Closed-walk bounds for the Γ-matrix Kitaev model on a partly bond-decorated maple-leaf lattice, K = (1, 3, 2)

Spins 3/2, each with five anticommuting Hermitian matrices Γ that square to 1, sit on the infinite maple-leaf lattice with an extra site on each bond of one kind. Its 2D cell has nine sites (A1 to A6, B1 to B3), and B2(−1,0) is B2 shifted by (−1,0) cells. Each cell's 18 bonds form three symmetry classes:
class 1, K₁ = 1: A1–A2, A1–A5, A2–A5, A3–A4, A3–A6, A4–A6 (original bonds, making triangles)
class 2, K₂ = 3: A1–B3, A2–B2, A3–B1, A4–B2(−1,0), A5–B1, A6–B3(0,1) (making three-site paths)
class 3, K₃ = 2: A1–A3(0,−1), A1–A4(1,0), A2–A3, A2–A6(1,0), A4–A5, A5–A6(0,−1) (original bonds, making hexagons)
A site uses a different Γ for each of its bonds in H = Σ K ΓᵢΓⱼ. Bound the ground-state energy per site, e, without assuming a flux sector.

Bounds are rounded outwards (lower ones down, upper ones up), and any percentage after “over” down. Gaps come from the printed bounds.

Kitaev's mapping turns H into free Majorana fermions with conserved bond signs uᵢⱼ = −uⱼᵢ = ±1. For the best signs, e = −⟨|ε|⟩/2, averaged over the eigenvalues ε of Mᵢⱼ = iKuᵢⱼ. Row sums show |ε| ≤ 9. The moments μₙ = ⟨εⁿ⟩ count closed walks, and odd loops cancel against their reverses. Let w₁, w₂, w₃, w₄ be the mean product of iu around these loops, from −1 (π flux) to 1:
w₁: A2–A3–B1–A5, six squares a cell
w₂: A2–A3–A4–A5, three squares a cell
w₃: A1–A3(0,−1)–A2(0,−1)–A6(1,−1)–A5(1,0)–A4(1,0), one hexagon a cell
w₄: A1–A2–A3–A6–A4–A5, three hexagons a cell
With ΣK² = 19 at A1 and 18 at B1,
  μ₂ = 56/3
  μ₄ = 1700/3 + 96w₁ + (32/3)w₂
  μ₆ = 60328/3 + 7488w₁ + 1056w₂ + (256/3)w₃ + 16w₄
  μ₈ = 2331292/3 + 453504w₁ + (230272/3)w₂ + 10240w₃ + (6400/3)w₄ + (73216/3)v
where −1 ≤ v ≤ 1 averages the 72 further loops a cell that 8 steps can trace.

Cauchy–Schwarz gives e ≥ −√μ₂/2 ≥ −2.1603. An even polynomial that touches t = |ε| from above at 3 and 5 uses more:
  17775 + 3811t² − 83t⁴ + t⁶ − 15360t = (t − 3)²(t − 5)²(79 + 16t + t²) ≥ 0.
Averaging gives 15360⟨|ε|⟩ ≤ 185969/3 − 480w₁ + (512/3)w₂ + (256/3)w₃ + 16w₄, which is at most 188225/3, at w₁ = −1, w₂ = 1, w₃ = 1 and w₄ = 1. So e ≥ −37645/18432 > −2.0424.

For a trial sector, take u = 1 along each bond as listed, but −1 on A2–A5, A4–B2(−1,0), A2(0,1)–A5(0,1), A1(0,1)–A4(1,1) and A2(0,1)–A6(1,1), repeated by (1,2) and (1,0). Then w₁ = −1, w₂ = 1, w₃ = 1 and w₄ = −1, and this sector has μ₄ = 1444/3 and μ₆ = 41240/3. Hölder's inequality gives e ≤ −√(μ₂³/μ₄)/2 ≤ −1.8380, and polynomials under |ε| of degree 8, 12 and 60 give −1.9356, −1.9648 and −1.9994. An uncertified band sum is −1.9995.

Any even polynomial above |ε| on [0, 9] bounds e from below once every loop is given its worst flux. A linear program picks one of each degree, and Sturm's theorem checks it. The last two columns describe the uncertified optimum, and like the gap they use the loop relations.
degree | loop types | e ≥ | with loop relations | relative gap to −1.9994 | touches at t | w₁, w₂, w₃, w₄
2 | 0 | −2.1603 | −2.1603 | 8.0% | 4.3 | –
4 | 2 | −2.1224 | −2.1148 | 5.8% | 4.1, 9.0 | −1, 1
6 | 4 | −2.0362 | −2.0362 | 1.8% | 2.5, 5.4 | −1, 1, 1, 1
8 | 16 | −2.0362 | −2.0302 | 1.5% | 2.4, 5.4, 9.0 | −1, 1, 1, 1
10 | 61 | −2.0352 | −2.0118 | 0.62% | 1.8, 4.6, 5.9 | −0.98, 1, 1, 1
12 | 356 | −2.0344 | −2.0094 | 0.50% | 1.6, 4.3, 5.8, 9.0 | −1, 1, 1, 1
Two loops of type 1 merge into one of type 2, whose sign is their product. That relation requires −2w₁ − w₂ ≤ 1. Without the relations, the optimum at degree 4 has w₁ = −1 and w₂ = −1, which makes the left side 3.

The best lower bound is the table's entry for degree 12 with loop relations, from a separate polynomial that isn't printed. So −2.0094 ≤ e ≤ −1.9994. At degree 12 with the loop relations, w₁ ≥ −0.74 would force e ≥ −1.9991, so over 87% of those squares have π flux; and w₂ ≤ 0.49 would force e ≥ −1.9993, so over 74% of those squares have zero flux. The 0.01 between the bounds is too wide for this energy argument to fix the sign of w₃. Only w₁, w₂ and w₃ were tested in this way.